Cutting a C₂₄H₁₆ hydrocarbon with five hexagons into fragments: lower bounds in the Hubbard model

The molecule is C₂₄H₁₆, with the SMILES C=C1C=CC2=CC3=C4C(=CC=C3C3=CC=CC=C3)C=CC=C4C2=C1. Its 24 carbons, numbered in that order, have one π orbital each, and the 28 bonds are 1–2–…–18, 19–20–21–22–23–24, 2–24, 5–23, 7–12, 8–22, 9–19 and 13–18. The Hamiltonian is H = −t Σ hᵢⱼ + U Σ nᵢ↑nᵢ↓, where hᵢⱼ = Σσ (c†ᵢσ cⱼσ + h.c.) hops along a bond. Here t = 1 and U = 12, so energies are in units of t.

We bound E₀, the lowest energy of this finite lattice model with 24 π electrons, using interacting pieces of at most six atoms.

Bounds are rounded outwards (lower ones down, upper ones up). Gaps and percentages come from the printed numbers.

From above, the best determinant found, which breaks spin symmetry with |n↑ − n↓| up to 0.99, gives −4.619 and a matrix-product state of bond dimension 300 gives E₀ ≤ −6.015, with a hopping energy of −11.8. For a lower bound, put xᵢ = nᵢ − 1 and qᵢ = xᵢ²/2. Since Σxᵢ = 0, the on-site terms equal 12Σqᵢ. If H is cut into pieces, E₀ is at least the sum of their lowest eigenvalues, each taken over all electron numbers N and spins S (Anderson's bound).

Start with the stars (an atom and its neighbours). A piece that lies inside a larger one is dropped. Each term is shared equally among those of the 23 pieces that contain it. Like pieces share a row.

piece | how many | N, S | energy ≥
−h₁₂ − (1/2)(h₂₃ + h₂,₂₄) + 12q₁ + 4(q₂ + q₃ + q₂₄) | 1 | 4, 1 | −0.64854
−(1/2)(h₂₃ + h₃₄) + 4(q₂ + q₃ + q₄) | 5 | 3, 1/2 | −0.35386
−(1/2)(h₂,₂₄ + h₂₃,₂₄) + 4(q₂ + q₂₄) + 3q₂₃ | 8 | 3, 1/2 | −0.37727
−(1/2)(h₄₅ + h₅₆ + h₅,₂₃) + 4(q₄ + q₆) + 3(q₅ + q₂₃) | 3 | 4, 1 | −0.55160
−(1/2)(h₅₆ + h₆₇) + 3(q₅ + q₇) + 4q₆ | 1 | 3, 1/2 | −0.39972
−(1/2)(h₅,₂₃ + h₂₂,₂₃ + h₂₃,₂₄) + 3(q₅ + q₂₂ + q₂₃) + 4q₂₄ | 4 | 4, 1 | −0.57689
−(1/2)(h₇₈ + h₈₉ + h₈,₂₂) + 3(q₇ + q₈ + q₉ + q₂₂) | 1 | 4, 1 | −0.60168

So E₀ ≥ −0.64854 − 5×0.35386 − 8×0.37727 − 3×0.55160 − 0.39972 − 4×0.57689 − 0.60168 = −10.39976. The pieces' ground states disagree: ⟨h₂₃⟩ is 0.46 in {1, 2, 3, 24} but 0.67 in {2, 3, 4} (the symmetry-averaged trial state has 0.34), and ⟨q₈⟩ is 0.030 in {6, 7, 8, 12} but 0.076 in {7, 8, 9, 22} (the trial state has 0.024). Moving a little of a term to the piece where it contributes the higher energy raises the sum.

The next table tunes the shares, then adds a free-electron piece that spans the whole graph (its minimum is −Σ|one-electron levels|), and then lets overlapping pieces trade terms Sᵢ·Sⱼ, xᵢxⱼ and longer hops that cancel in the sum. A linking piece is a bond that those rings miss, with its neighbours if that makes at most six.

pieces | how many | atoms in each | equal | tuned | free piece | trades | gap/hopping energy | seconds
bonds | 28 | 2 | −19.54 | −19.22 | −18.90 | −18.90 | 109% | 1.3
stars | 23 | 3–4 | −10.40 | −7.55 | −7.55 | −7.45 | 12% | 5.1
connected triples | 41 | 3 | −11.71 | −9.28 | −9.28 | −9.22 | 27% | 9.0
hexagons with linking pieces | 7 | 4–6 | −8.39 | −7.61 | −7.61 | −7.52 | 13% | 24
connected sets of four | 69 | 4 | −11.10 | −7.25 | −7.25 | −6.98 | 8.2% | 140
bonds with all their neighbours | 27 | 4–6 | −9.67 | −6.83 | −6.83 | −6.63 | 5.2% | 73

For the bonds with all their neighbours, the three steps remove 78%, 0% and 5% of the equal shares' gap. The stars end above the hexagons with linking pieces, although the latter have up to six atoms.

Here is a whole certificate on the hexagons with linking pieces, with the shares from the column “tuned” rounded. A piece's slack is its mean in the trial state less its bound.

piece | copies | N, S | energy ≥ | slack
−h₁₂ − 0.6h₂₃ − 0.5h₂,₂₄ + 12q₁ + 12.2q₂ + 1.4q₃ − 0.1q₂₄ | 1 | 3, 1/2 or 5, 1/2 | −0.508 | 0.059
−0.4h₂₃ − 0.5(h₂,₂₄ + h₅,₂₃) − (h₃₄ + h₄₅ + h₂₃,₂₄) − 0.2q₂ + 10.6q₃ + 12q₄ + 6.2q₅ + 5q₂₃ + 12.1q₂₄ | 1 | 6, 0 | −1.258 | 0.269
−(h₅₆ + h₆₇ + h₂₂,₂₃) − 0.5(h₅,₂₃ + h₇₈) − 0.7h₈,₂₂ + 5.8q₅ + 12q₆ + 5.4q₇ + 4.3q₈ + 8.5q₂₂ + 7q₂₃ | 1 | 6, 0 | −1.481 | 0.596
−0.5h₇₈ − 0.3h₇,₁₂ − 0.6h₈₉ − (h₉,₁₀ + h₁₀,₁₁) − 0.4h₁₁,₁₂ + 6.1(q₇ + q₉) + 5.7q₈ + 12q₁₀ + 10.8q₁₁ − 0.3q₁₂ | 1 | 5, 1/2 or 7, 1/2 | −1.052 | 0.295
−0.7h₇,₁₂ − 0.6h₁₁,₁₂ − h₁₂,₁₃ − 0.5(h₁₃,₁₄ + h₁₃,₁₈) + 0.5q₇ + 1.2q₁₁ + 12.3(q₁₂ + q₁₃) + 0.7(q₁₄ + q₁₈) | 1 | 6, 0 | −0.806 | 0.160
−0.4h₈₉ − 0.3h₈,₂₂ − (h₉,₁₉ + h₁₉,₂₀ + h₂₀,₂₁ + h₂₁,₂₂) + 2q₈ + 5.9q₉ + 12(q₁₉ + q₂₀ + q₂₁) + 3.5q₂₂ | 1 | 6, 0 | −1.355 | 0.250
−0.5(h₁₃,₁₄ + h₁₃,₁₈) − (h₁₄,₁₅ + h₁₅,₁₆ + h₁₆,₁₇ + h₁₇,₁₈) − 0.3q₁₃ + 11.3(q₁₄ + q₁₈) + 12(q₁₅ + q₁₆ + q₁₇) | 1 | 6, 0 | −1.208 | 0.023

So E₀ ≥ −0.508 − 1.258 − 1.481 − 1.052 − 0.806 − 1.355 − 1.208 = −7.668. The slacks add up to 1.652, which is this certificate's gap up to rounding, and 36% of that lies in the piece on {5, 6, 7, 8, 22, 23}. The best entry in the table of all the cuts gives −6.63 ≤ E₀ ≤ −6.015.